A quantum dot of twelve unit cubes in two layers

Layer 1:
· A B ·
C D E F
G H I ·

Layer 2:
· J K ·
· L · ·
· · · ·

Layers are stacked along z, with x to the right and y up the page. Bound the lowest eigenvalue λ of the continuum −∇² in the union of A to L, with ψ = 0 on its surface. How is the kinetic energy shared between the directions?

Bounds, including the ranges in percent, are rounded outwards (lower ones down, upper ones up). Gaps and those ranges come from the printed bounds.

Enlarging the dot lowers λ, so the enclosing 4×3×2 box gives λ ≥ π²(1/16 + 1/9 + 1/4) ≥ 4.180. The ball of the same volume 12, with a radius just under 1.4203, lies lower too (Faber–Krahn), so λ ≥ π²/1.4203² ≥ 4.892. Along a wall-to-wall chord of length ℓ, the kinetic energy is at least π²/ℓ² per unit probability. Summed over the axis-parallel chords through a point, 1/ℓ² is 1/16 + 1/9 + 1/4 = 61/144 in D; 1/9 + 1/4 + 1/4 = 11/18 in A and B; 1/4 + 1/4 + 1/4 = 3/4 in J; 1/16 + 1/9 + 1 = 169/144 in E; 1/9 + 1/9 + 1 = 11/9 in H and I; 1/16 + 1/4 + 1 = 21/16 in C; and no less in F, G, K and L. So λ ≥ 61π²/144 ≥ 4.180.

A plane section, which costs at least its own lowest level (certified separately), can replace two of the chords. Each cube then pays for its section and for the chord normal to it.

normal | sections and their lower bounds | a cheapest cube | λ ≥
x | ADHJL 4.69; BEIK 9.35; CG 12.33; F 19.73 | D: 4.69 + π²/16 | 5.30
y | ABJK 4.93; CDEFL 8.03; GHI 10.96 | A: 4.93 + π²/9 | 6.02
z | ABCDEFGHI 2.57; JKL 9.58 | A: 2.57 + π²/4 | 5.03

The inscribed 2×3×1 box ABDEHI gives λ ≤ 49π²/36 ≤ 13.44. A better trial state mixes the normalized ground states of four boxes, each extended by zero: u₁ on ABDEHI (2×3×1, level 13.44), u₂ on CDEGHI (3×2×1, level 13.44), u₃ on ABJK (2×1×2, level 14.81) and u₄ on ADJL (1×2×2, level 14.81). Where they overlap, (∫uᵢuⱼ, ∫∇uᵢ·∇uⱼ) is (0.656, 7.92) for u₁u₂; (0.214, 1.30) for u₁u₃; (0.291, 1.77) for u₁u₄; (0.136, 0.151) for u₂u₄; (0.360, 2.67) for u₃u₄. These are rounded to the safe side, and ψ = 10u₁ + 4u₂ + 7u₃ + 9u₄ has ∫ψ² ≥ 435.972 and ∫|∇ψ|² ≤ 4965.832, so λ ≤ 11.40.

Hersch's method gives each shared face its own number p, and adds p∫ψ² over that face to the energy on one side and −p∫ψ² on the other, which changes nothing in total. Each cube then separates into intervals with these Robin coefficients at their ends (∞ at walls), and λ is at least the lowest cube's level. The table gives each interval's two coefficients and its ground state, with rounded constants and coordinates measured within the cube, and adds up the exact levels, each rounded down.

cube | x ends: ground state | y | z | level ≥
A | (∞, 0.6): sin(1.88x) | (−0.2, ∞): sin(1.43(1−y)) | (∞, 0.5): sin(1.84z) | 3.53 + 2.05 + 3.37 = 8.95
B | (−0.6, ∞): sin(1.05(1−x)) | (0.5, ∞): sin(1.84(1−y)) | (∞, 1.2): sin(2.09z) | 1.10 + 3.37 + 4.37 = 8.84
C | (∞, −2.4): sinh(2.36x) | (1.4, ∞): sin(2.15(1−y)) | (∞, ∞): sin(πz) | −5.56 + 4.61 + 9.86 = 8.91
D | (2.4, 1.2): cos(1.62x − 0.98) | (1.7, 0.2): cos(1.15y − 0.98) | (∞, 1.7): sin(2.22z) | 2.61 + 1.31 + 4.94 = 8.86
E | (−1.2, 3.3): sinh(1.06(1−x) + 0.33) | (1.4, −0.5): sin(0.392y + 0.27) | (∞, ∞): sin(πz) | −1.13 + 0.15 + 9.86 = 8.88
F | (−3.3, ∞): sinh(3.29(1−x)) | (∞, ∞): sin(πy) | (∞, ∞): sin(πz) | −10.83 + 9.86 + 9.86 = 8.89
G | (∞, −0.9): sin(0.542x) | (∞, −1.4): sinh(1.14y) | (∞, ∞): sin(πz) | 0.29 − 1.31 + 9.86 = 8.84
H | (0.9, 0.9): cos(1.25x − 0.62) | (∞, −1.7): sinh(1.55y) | (∞, ∞): sin(πz) | 1.55 − 2.42 + 9.86 = 8.99
I | (−0.9, ∞): sin(0.542(1−x)) | (∞, −1.4): sinh(1.14y) | (∞, ∞): sin(πz) | 0.29 − 1.31 + 9.86 = 8.84
J | (∞, 1.1): sin(2.06x) | (0.4, ∞): sin(1.79(1−y)) | (−0.5, ∞): sin(1.17(1−z)) | 4.24 + 3.20 + 1.35 = 8.79
K | (−1.1, ∞): sinh(0.553(1−x)) | (∞, ∞): sin(πy) | (−1.2, ∞): sinh(0.790(1−z)) | −0.31 + 9.86 − 0.63 = 8.92
L | (∞, ∞): sin(πx) | (∞, −0.4): sin(1.26y) | (−1.7, ∞): sinh(1.55(1−z)) | 9.86 + 1.59 − 2.42 = 9.03

Hence λ ≥ 8.79, set by J, which beats the planes' 6.02. Subdividing tightens this. Each row below uses the optimal p on its grid for the lower bound, and Rayleigh–Ritz with piecewise triquadratic functions for the upper one. Graded parts grow as 1:3:5 from both ends.

parts per side | numbers p | functions | lower | upper | gap/upper | time
1 | 16 | 33 | 8.90 | 10.24 | 13% | 7 ms
2 equal | 208 | 483 | 9.19 | 10.01 | 8.2% | 30 ms
4 equal | 1984 | 4935 | 9.51 | 9.91 | 4.0% | 0.3 s
4 graded | 1984 | 4935 | 9.61 | 9.89 | 2.8% | 0.4 s
6 graded | 7056 | 17963 | 9.72 | 9.87 | 1.5% | 3.5 s

Let T be the ground state's kinetic energy along one axis. Multiplying that term by t is the same as dividing lengths along the axis by √t, and the new level is at most 9.87 + (t − 1)T.

axis | t | lower | upper | hence
x | 0.64 | 8.41 | 8.64 | T ≤ 4.06
x | 1.44 | 10.72 | 11.02 | T ≥ 1.93
y | 0.64 | 8.63 | 8.86 | T ≤ 3.45
y | 1.44 | 10.49 | 10.78 | T ≥ 1.40
z | 0.64 | 7.69 | 7.88 | T ≤ 6.06
z | 1.44 | 11.29 | 11.59 | T ≥ 3.22

With 9.72 ≤ λ ≤ 9.87, T is 19% to 42% of λ along x (the best trial state has 30.0%), 14% to 36% of λ along y (the best trial state has 23.6%) and 32% to 63% of λ along z (the best trial state has 46.4%).